Smearing bounds for an electron gas

Point charges Z fill space on a rigid background of charge density −3/(4πr_s³), with Coulomb forces, in Hartree units. We bound the ground-state energy per particle, ε, at r_s = 0.6, 4, 15 and 100.

Species | Fixed share | Z | Principal masses | Statistics
A | 1 | 1 | 1, 1, 20 | Fermi, two flavours

Bounds are rounded outwards (lower ones down, upper ones up) unless marked "about". Gaps come from the printed numbers.

Following Lieb and Narnhofer, smear each charge over a radius R, with a share Q(y) of it within yR. By Newton's theorem that lowers the repulsion, and with the self-energies Z²α/R added the electrostatic energy is positive. Here α = (1 + ∫₀¹Q²/y² dy)/2. The background costs ZβR²/(2r_s³) more, with β = ∫₀¹y² dQ. The best R = r_s∛(Zα/β) bounds the potential energy by −cZ^(5/3)/r_s, where c = (3/2)∛(α²β).

(a) The density ∝ y²(1 + y³)(1 − y⁴) has Q = (72/47)y⁵ + (45/47)y⁸ − (40/47)y⁹ − (30/47)y¹², so Q²/y² = (5184/2209)y⁸ + (6480/2209)y¹¹ − (5760/2209)y¹² + (2025/2209)y¹⁴ − (7920/2209)y¹⁵ + (1600/2209)y¹⁶ − (2700/2209)y¹⁸ + (2400/2209)y¹⁹ + (900/2209)y²². Then 2α = 1 + 576/2209 + 540/2209 − 5760/28717 + 135/2209 − 495/2209 + 1600/37553 − 2700/41971 + 120/2209 + 900/50807 = 254293605/213338593, and β = 360/329 + 36/47 − 360/517 − 180/329 = 2232/3619. So ∛(α/β) = 0.9887 and c ≤ 0.9043.

(b) The density ∝ (1 + y³)(1 − y⁴)/y² has Q = (40/37)y + (10/37)y⁴ − (8/37)y⁵ − (5/37)y⁸, so Q²/y² = 1600/1369 + (800/1369)y³ − (640/1369)y⁴ + (100/1369)y⁶ − (560/1369)y⁷ + (64/1369)y⁸ − (100/1369)y¹⁰ + (80/1369)y¹¹ + (25/1369)y¹⁴. Then 2α = 1 + 1600/1369 + 200/1369 − 128/1369 + 100/9583 − 70/1369 + 64/12321 − 100/15059 + 20/4107 + 5/4107 = 2073206/948717, and β = 40/111 + 20/111 − 40/259 − 4/37 = 72/259. So ∛(α/β) = 1.578 and c ≤ 1.0386.

(c) The density ∝ y²(1 + y) has Q = (6/11)y⁵ + (5/11)y⁶, so Q²/y² = (36/121)y⁸ + (60/121)y⁹ + (25/121)y¹⁰. Then 2α = 1 + 4/121 + 6/121 + 25/1331 = 1466/1331, and β = 30/77 + 15/44 = 225/308. So ∛(α/β) = 0.9101 and c ≤ 0.9077.

The uniform ball has α = β = 3/5 and c = 9/10, the best of these. Ideal Fermi seas, with the masses' geometric mean, bound the kinetic energy by about 0.40707/r_s². From above, fermions take the best of a Fermi sea, a polarized one and a polarized determinant of Gaussians on a bcc lattice.

r_s | 0.6 | 4 | 15 | 100
ε ≥, (a) | −0.377 | −0.2007 | −0.05848 | −0.009003
ε ≥, (b) | −0.601 | −0.2343 | −0.06744 | −0.010346
ε ≥, (c) | −0.383 | −0.2015 | −0.05871 | −0.009037
ε ≥, uniform balls | −0.370 | −0.1996 | −0.05820 | −0.008960
ε ≤ | 0.492 (sea) | −0.0805 (polarized) | −0.03844 (crystal) | −0.007717 (crystal)
best gap/(0.9/r_s) | 57% | 53% | 33% | 14%